Density-matrix bounds for H₂AlBr as the Al–Br bond stretches, (8e, 8o)

The model geometry is planar C2v, with these bond lengths in Å: Al–Br 2.26; each Al–H 1.58. Angle: H1–Al–H2 125°. From there Al–Br is set to r = 1.9, 2.26, 2.7, 3.3, 3.8, 4.5 and 5.6 Å, the pieces moving rigidly. At each point H is the Coulomb Hamiltonian of 8 electrons in the 8 natural orbitals of a ¹A₁ CASSCF/def2-SVP solution, with 21 inner orbitals (11 a₁, 1 a₂, 4 b₁, 5 b₂) kept full. This finite model is defined by its integrals in double precision, and its lower bounds say nothing about the continuum.

Orbitals at 2.26 Å (C2v labels; main atomic weights; outer means beyond the valence shells):
1 (b₁): Br 4pπ
2 (a₁): σ(Al–Br, Al–H); Al 3s 39%, H 1s 34%
3 (a₁): σ(Al–Br); Br 4p 57%, H 1s 20%
4 (b₂): σ(Al–H); H 1s 63%, Al 3p 36%
5 (a₁): σ*(Al–Br, Al–H); Al 3s 48%, H 1s 40%
6 (b₁), 7 (a₁): outer Br d
8 (b₂): σ*(Al–H); Al 3p 51%, H 1s 36%, non-valence 11%

E(r) is H's lowest singlet eigenvalue, in millihartree (mEh) from −2815.163 hartree. The correlation energy will mean its depth below the restricted Hartree–Fock solution of H that is reached from Φ, the closed-shell determinant of these orbitals with most weight in that state. How do the lower bounds hold up along this path, and do MP2 or coupled cluster fall below them?

Energy bounds are rounded outwards (lower ones down, upper ones up), and MP2, CCSD and CCSD(T) energies towards E. The bounds' gaps, and the percentages that follow, come from the printed numbers.

⟨H⟩ is linear in the one- and two-electron density matrices (the moments), so its minimum under conditions that every state obeys is a lower bound, here certified in interval arithmetic. The minimizing moments are called the optimum. With annihilators a, occupations n = a†a and their total N, ⟨B†B⟩ ≥ 0 for any linear combination B of monomials aa (D), a†a† (Q) or a†a (G). For aaa (T1) or a†aa (T2), the three-electron terms cancel in ⟨B†B + BB†⟩ ≥ 0. The moments are spin-invariant, and obey the sum rules ⟨X(N − 8)⟩ = ⟨XS_z⟩ = 0 for X = 1 or a†a.

Full CI gives the trial state Ψ (¹A₁), which is numerically exact, so the gaps below are the lower bounds' own slack.
r | natural occupations | weight of Φ | correlation energy | E ≤
1.9 Å | 1.99 1.98 1.98 1.98 0.03 0.02 0.01 0.01 | 0.96 | 53.3 | 5.904
2.26 Å | 1.99 1.98 1.98 1.97 0.03 0.02 0.02 0.01 | 0.96 | 54.4 | −54.760
2.7 Å | 1.99 1.98 1.97 1.97 0.04 0.02 0.02 0.01 | 0.96 | 55.4 | −26.651
3.3 Å | 1.99 1.98 1.97 1.95 0.06 0.02 0.02 0.01 | 0.95 | 57.4 | 34.848
3.8 Å | 1.99 1.98 1.97 1.85 0.16 0.03 0.02 0.01 | 0.90 | 64.4 | 73.396
4.5 Å | 2.00 1.98 1.97 1.49 0.52 0.03 0.02 0.00 | 0.72 | 90.7 | 99.987
5.6 Å | 2.00 1.98 1.97 1.11 0.89 0.03 0.02 0.00 | 0.54 | 131 | 106.979

Lower bounds, with each gap as a share of the correlation energy:
r | DQ | DQG | DQG+T1 | DQG+T1+T2
1.9 Å | −82.8 (166%) | 4.443 (2.7%) | 5.607 (0.56%) | 5.883 (0.039%)
2.26 Å | −146.2 (168%) | −56.685 (3.5%) | −55.138 (0.69%) | −54.785 (0.046%)
2.7 Å | −119.6 (168%) | −29.32 (4.8%) | −27.172 (0.94%) | −26.677 (0.047%)
3.3 Å | −57.9 (162%) | 30.43 (7.7%) | 34.045 (1.4%) | 34.809 (0.068%)
3.8 Å | −27.9 (157%) | 67.78 (8.7%) | 72.223 (1.8%) | 73.330 (0.10%)
4.5 Å | −231 (365%) | 94.13 (6.5%) | 99.050 (1.0%) | 99.904 (0.092%)
5.6 Å | −354 (352%) | 101.56 (4.1%) | 106.466 (0.39%) | 106.940 (0.030%)
mean seconds | 0.06 | 0.1 | 0.3 | 1.7

Next is the DQG optimum, uncertified. An eigenvalue is the least value of a condition's mean square over B with coefficients of norm 1 (– if above −10⁻⁵). At 5.6 Å another singlet is so close that the optimum may resemble a mixture of states.
r | DQG gap | largest difference from Ψ's occupations | T1 eigenvalue | T2 eigenvalue | gap closed by T1
1.9 Å | 1.461 | 0.0009 | −0.0024 | −0.0037 | 80%
2.26 Å | 1.925 | 0.0016 | −0.0029 | −0.0047 | 80%
2.7 Å | 2.669 | 0.0032 | −0.0034 | −0.0057 | 80%
3.3 Å | 4.418 | 0.0088 | −0.0046 | −0.0075 | 82%
3.8 Å | 5.616 | 0.0089 | −0.0065 | −0.010 | 79%
4.5 Å | 5.857 | 0.032 | −0.0078 | −0.012 | 84%
5.6 Å | 5.419 | 0.11 | −0.0086 | −0.011 | 91%

At 2.26 Å, Ψ has the leading weights |22220000⟩ 0.962, |22202000⟩ 0.0057, |21211001⟩ 0.0052 (digits are occupations of that point's natural orbitals, in order). The DQG optimum violates T2, for example on orbitals 1 [Br 4pπ], 3 [σ(Al–Br)], 5 [σ*(Al–Br, Al–H)] and 6 [outer Br d]. Take B₁ = a†₆↓a₆↑a₃↑ and B₂ = a†₅↓a₆↑a₁↑ (braces are anticommutators).
rounded mean of | Ψ | DQG
{B₁†, B₁} = n₃↑n₆↑(1−n₆↓) + (1−n₃↑)(1−n₆↑)n₆↓ = n₆↓ + n₃↑n₆↑ − n₃↑n₆↓ − n₆↑n₆↓ | 0.0025 | 0.0016
{B₂†, B₂} = n₁↑(1−n₅↓)n₆↑ + (1−n₁↑)n₅↓(1−n₆↑) | 0.0025 | 0.0003
{B₁†, B₂} = −[n₆↑ + (1−n₆↑)]a†₃↑a†₅↓a₆↓a₁↑ = −a†₃↑a†₅↓a₆↓a₁↑ | 0.0010 | 0.0018
In the last column the cross term's size exceeds the Cauchy–Schwarz limit √(0.0016×0.0003) = 0.0007. For B = B₁ − B₂, ⟨B†B + BB†⟩ = 0.0016 + 0.0003 − 2×0.0018 = −0.0017, against 0.0030 in Ψ. Alone, this 2×2 block gives E ≥ −56.676, closing 0.5% of the gap.

That optimum also violates T1, for example on orbitals 2 [σ(Al–Br, Al–H)], 4 [σ(Al–H)], 5 [σ*(Al–Br, Al–H)], 7 [outer Br d] and 8 [σ*(Al–H)]. Take B₁ = a₈↑a₇↑a₄↑ and B₂ = a₇↑a₅↑a₂↑.
rounded mean of | Ψ | DQG
{B₁†, B₁} = n₄↑n₇↑n₈↑ + (1−n₄↑)(1−n₇↑)(1−n₈↑) = 1 − n₄↑ − n₇↑ − n₈↑ + n₄↑n₇↑ + n₄↑n₈↑ + n₇↑n₈↑ | 0.0080 | 0.0092
{B₂†, B₂} = n₂↑n₅↑n₇↑ + (1−n₂↑)(1−n₅↑)(1−n₇↑) | 0.0025 | 0.0006
{B₁†, B₂} = −[n₇↑ + (1−n₇↑)]a†₄↑a†₈↑a₅↑a₂↑ = −a†₄↑a†₈↑a₅↑a₂↑ | −0.0038 | −0.0036
In the last column the cross term's size exceeds the Cauchy–Schwarz limit √(0.0092×0.0006) = 0.0023. For B = B₁ + 2B₂, ⟨B†B + BB†⟩ = 0.0092 + 4×0.0006 − 4×0.0036 = −0.0028, against 0.0028 in Ψ. Alone, this 2×2 block gives E ≥ −56.680, closing 0.3% of the gap.

At 4.5 Å, where the DQG gap is largest in mEh, Ψ has the leading weights |22220000⟩ 0.724, |22202000⟩ 0.250, |21120110⟩ 0.0053. The DQG optimum violates T1, for example on orbitals 1 [Br 4pπ], 4 [σ(Al–Br)], 5 [σ*(Al–Br)] and 8 [outer Br d]. Take B₁ = a₈↑a₅↓a₁↑ and B₂ = a₈↑a₄↓a₁↑.
rounded mean of | Ψ | DQG
{B₁†, B₁} = n₁↑n₅↓n₈↑ + (1−n₁↑)(1−n₅↓)(1−n₈↑) = 1 − n₁↑ − n₅↓ − n₈↑ + n₁↑n₅↓ + n₁↑n₈↑ + n₅↓n₈↑ | 0.0000 | 0.0113
{B₂†, B₂} = n₁↑n₄↓n₈↑ + (1−n₁↑)(1−n₄↓)(1−n₈↑) | 0.0000 | 0.0019
{B₁†, B₂} = [n₁↑n₈↑ − (1−n₁↑)(1−n₈↑)]a†₅↓a₄↓ = −(1 − n₁↑ − n₈↑)a†₅↓a₄↓ | 0.0000 | −0.0092
In the last column the cross term's size exceeds the Cauchy–Schwarz limit √(0.0113×0.0019) = 0.0046. For B = B₁ + B₂, ⟨B†B + BB†⟩ = 0.0113 + 0.0019 − 2×0.0092 = −0.0052, against 0.0000 in Ψ. Alone, this 2×2 block gives E ≥ 95.22, closing 19% of the gap.

That optimum also violates T2, for example on orbitals 1 [Br 4pπ], 4 [σ(Al–Br)], 5 [σ*(Al–Br)] and 8 [outer Br d]. Take B₁ = a†₄↓a₈↑a₁↑ and B₂ = a†₅↓a₈↑a₁↑.
rounded mean of | Ψ | DQG
{B₁†, B₁} = n₁↑(1−n₄↓)n₈↑ + (1−n₁↑)n₄↓(1−n₈↑) = n₄↓ − n₁↑n₄↓ + n₁↑n₈↑ − n₄↓n₈↑ | 0.0002 | 0.0116
{B₂†, B₂} = n₁↑(1−n₅↓)n₈↑ + (1−n₁↑)n₅↓(1−n₈↑) | 0.0002 | 0.0022
{B₁†, B₂} = −[n₁↑n₈↑ − (1−n₁↑)(1−n₈↑)]a†₅↓a₄↓ = (1 − n₁↑ − n₈↑)a†₅↓a₄↓ | 0.0000 | 0.0092
In the last column the cross term's size exceeds the Cauchy–Schwarz limit √(0.0116×0.0022) = 0.0051. For B = B₁ − B₂, ⟨B†B + BB†⟩ = 0.0116 + 0.0022 − 2×0.0092 = −0.0046, against 0.0004 in Ψ. Alone, this 2×2 block gives E ≥ 94.55, closing 7.2% of the gap.

At 5.6 Å, Ψ has the leading weights |22220000⟩ 0.542, |22202000⟩ 0.433, |21120110⟩ 0.0039. The DQG optimum violates T1, for example on orbitals 1 [Br 4pπ], 4 [σ(Al–Br)], 5 [σ*(Al–Br)] and 8 [outer Br d]. Take B₁ = a₈↓a₅↑a₁↑ and B₂ = a₈↓a₄↑a₁↑.
rounded mean of | Ψ | DQG
{B₁†, B₁} = n₁↑n₅↑n₈↓ + (1−n₁↑)(1−n₅↑)(1−n₈↓) = 1 − n₁↑ − n₅↑ − n₈↓ + n₁↑n₅↑ + n₁↑n₈↓ + n₅↑n₈↓ | 0.0000 | 0.0013
{B₂†, B₂} = n₁↑n₄↑n₈↓ + (1−n₁↑)(1−n₄↑)(1−n₈↓) | 0.0000 | −0.0001
{B₁†, B₂} = [n₁↑n₈↓ − (1−n₁↑)(1−n₈↓)]a†₅↑a₄↑ = −(1 − n₁↑ − n₈↓)a†₅↑a₄↑ | 0.0000 | −0.0045
The last column's −0.0001 for B₂ is already impossible, and the cross term makes it worse. For B = B₁ + B₂, ⟨B†B + BB†⟩ = 0.0013 − 0.0001 − 2×0.0045 = −0.0078, against 0.0000 in Ψ. Alone, this 2×2 block, the better of two tried, gives E ≥ 103.18, closing 30% of the gap.

MP2, CCSD (iterated from the CISD amplitudes) and CCSD(T) are floating-point values for the same H, on the restricted Hartree–Fock solution that Φ relaxes to. A value below a lower bound is marked with the first rung that shows it. Unmarked values lie above E.
r | HOMO–LUMO gap (hartree) | MP2 | CCSD | CCSD(T)
1.9 Å | 0.87 | 20.6 | 5.982 | 5.948
2.26 Å | 0.79 | −39.6 | −54.662 | −54.709
2.7 Å | 0.66 | −10.8 | −26.515 | −26.590
3.3 Å | 0.48 | 52.3 | 35.11 | 34.941
3.8 Å | 0.30 | 97.3 | 74.16 | 73.514
4.5 Å | 0.20 | 141.6 | 101.52 | 99.50 < DQG+T1+T2
5.6 Å | 0.12 | 164.5 | 109.5 | 103.9 < DQG+T1
CCSD(T) is below this H's exact energy at 4.5 Å and 5.6 Å, at 5.6 Å by at least 106.940 − 103.9 = 3.04 mEh (2.3% of the correlation energy).

One point's lower bound and another's upper bound enclose E(5.6 Å) − E(2.26 Å), which the trial energies put at 161.739.
conditions | at least | at most | width over that
DQG | 101.56 − (−54.760) = 156.32 | 106.979 − (−56.685) = 163.664 | 4.5%
DQG+T1 | 106.466 − (−54.760) = 161.226 | 106.979 − (−55.138) = 162.117 | 0.55%
DQG+T1+T2 | 106.940 − (−54.760) = 161.7 | 106.979 − (−54.785) = 161.764 | 0.040%
DQG proves that 2.26 Å is the lowest of these points in this orbital space, whereas DQ cannot rule out 1.9 Å, 2.7 Å, 3.3 Å, 4.5 Å or 5.6 Å.